Entropy of the four-colouring problem on the stacked Lieb lattice

The infinite stacked Lieb lattice has sites A, B and C in each cell (x,y,z). The bonds are A–A(0,0,1), A–B, A–B(−1,0,0), A–C, A–C(0,−1,0), B–B(0,0,1), C–C(0,0,1) and their translates, where a bare letter means cell 0. Each site has one of the colours a, b, c, d, and δᵢⱼ is 1 for equal colours and 0 otherwise. The Boltzmann weight has a factor (1 − δᵢⱼ) for each bond. Z sums these weights on a box of N sites with free boundaries. Bound p = lim (ln Z)/N, the entropy per site.

Bounds are rounded outwards (lower ones down, upper ones up). Gaps and percentages come from the printed numbers.

Label sublattices by z mod 2, and give the states a, b, c, d independent probabilities (1/2, 0, 1/2, 0) on A₀, B₁ and C₁; (0, 1/2, 0, 1/2) on A₁, B₀ and C₀, which breaks no exclusion. No state has an entropy above p, so p ≥ 0.6931.

Order the sites by z, then y, then x, then letter, and write the weight as a product of one factor W per site, which depends on that site and on a few earlier ones, its shield. Summing over the last site turns its W into a number R(shield), and so on backwards, so each site multiplies Z by between min R and max R. Moving a positive factor from some sites in one W to their translates in another leaves p unchanged, and can make R more even. Each site is numbered 0, and its shield 1, 2, … is the first k of its list, but always includes those before the semicolon, with which it interacts.
A: B(−1,0,0), C(0,−1,0), A(0,0,−1); C(0,0,−1), B(0,0,−1), C(1,−1,0), A(0,1,−1), A(1,0,−1)
B: A, B(0,0,−1); C(1,−1,0), A(1,0,−1), C(1,0,−1), B(1,0,−1), C(2,−1,0), A(1,1,−1)
C: A, C(0,0,−1); A(0,1,−1), B(0,1,−1), C(0,1,−1), B(−1,1,−1), C(−1,0,0), A(1,1,−1)
Shield states are listed up to permuting the colours. States that break an exclusion within the shield cannot occur, and are left out.

With nothing moved, only the sites that interact with site 0 matter.
A: W = (1 − δ₀₁)(1 − δ₀₂)(1 − δ₀₃), so R(aaa) = 3, R(aab) = R(aba) = R(abb) = 2, R(abc) = 1.
B: W = (1 − δ₀₁)(1 − δ₀₂), so R(aa) = 3, R(ab) = 2.
C: W = (1 − δ₀₁)(1 − δ₀₂), so R(aa) = 3, R(ab) = 2.
Hence 1 × 2 × 2 ≤ e^(3p) ≤ 3 × 3 × 3, and 0.462 ≤ p ≤ 1.099.

At k = 3, move factors from 2,3 of A to 0,3 of C.
A: W = (1 − δ₀₁)(1 − δ₀₂)(1 − δ₀₃) · (2/3)^δ₂₃, so R(aaa) = R(aab) = R(aba) = 3×2/3 = 2, R(abb) = 2×2/3 = 4/3, R(abc) = 1.
B: W = (1 − δ₀₁)(1 − δ₀₂), so R(aaa) = R(aab) = 3, R(aba) = R(abb) = R(abc) = 2.
C: With the exclusion already obeyed on 2–3, W = (1 − δ₀₁)(1 − δ₀₂) · (3/2)^δ₀₃, so R(aab) = 3/2 + 2 = 7/2, R(aba) = 2, R(abc) = 3/2 + 1 = 5/2.
Hence 1 × 2 × 2 ≤ e^(3p) ≤ 2 × 3 × 7/2, and 0.462 ≤ p ≤ 1.015.

Next, arbitrary moved factors are optimized for each side separately, the lower one by a local search. The upper bound is then the Markov entropy decomposition, which replaces the entropy per site by that of a site given its shield. Gaps are relative to Δ ≈ 0.772, the midpoint of the best bounds.
k | shield states | p ≥ | p ≤ | gap/Δ | time
2 | 9 | 0.462 | 1.099 | 83% | 0.06 s
3 | 13 | 0.462 | 1.012 | 71% | 0.06 s
4 | 27 | 0.462 | 0.894 | 56% | 0.07 s
5 | 71 | 0.536 | 0.860 | 42% | 0.09 s
6 | 229 | 0.649 | 0.854 | 27% | 0.1 s
7 | 802 | 0.660 | 0.854 | 25% | 0.2 s
8 | 2,386 | 0.672 | 0.851 | 23% | 0.9 s

Adding C(1,−1,0) for A, B(1,0,−1) for B and B(−1,1,−1) for C at k = 6 divides the gap by 1.6, while adding A(0,1,−1) for A, C(2,−1,0) for B and C(−1,0,0) for C at k = 7 removes 5.4% of it. No lower bound in the table beats the product state's, so the result is 0.6931 ≤ p ≤ 0.851. The Bethe approximation, 0.7573, is not excluded by the bounds. At k = 6, the upper bound is 1.099 with nothing moved, no better with one-site factors, 0.863 with pairs, 0.856 with triples and 0.854 with four-site factors, as with all factors.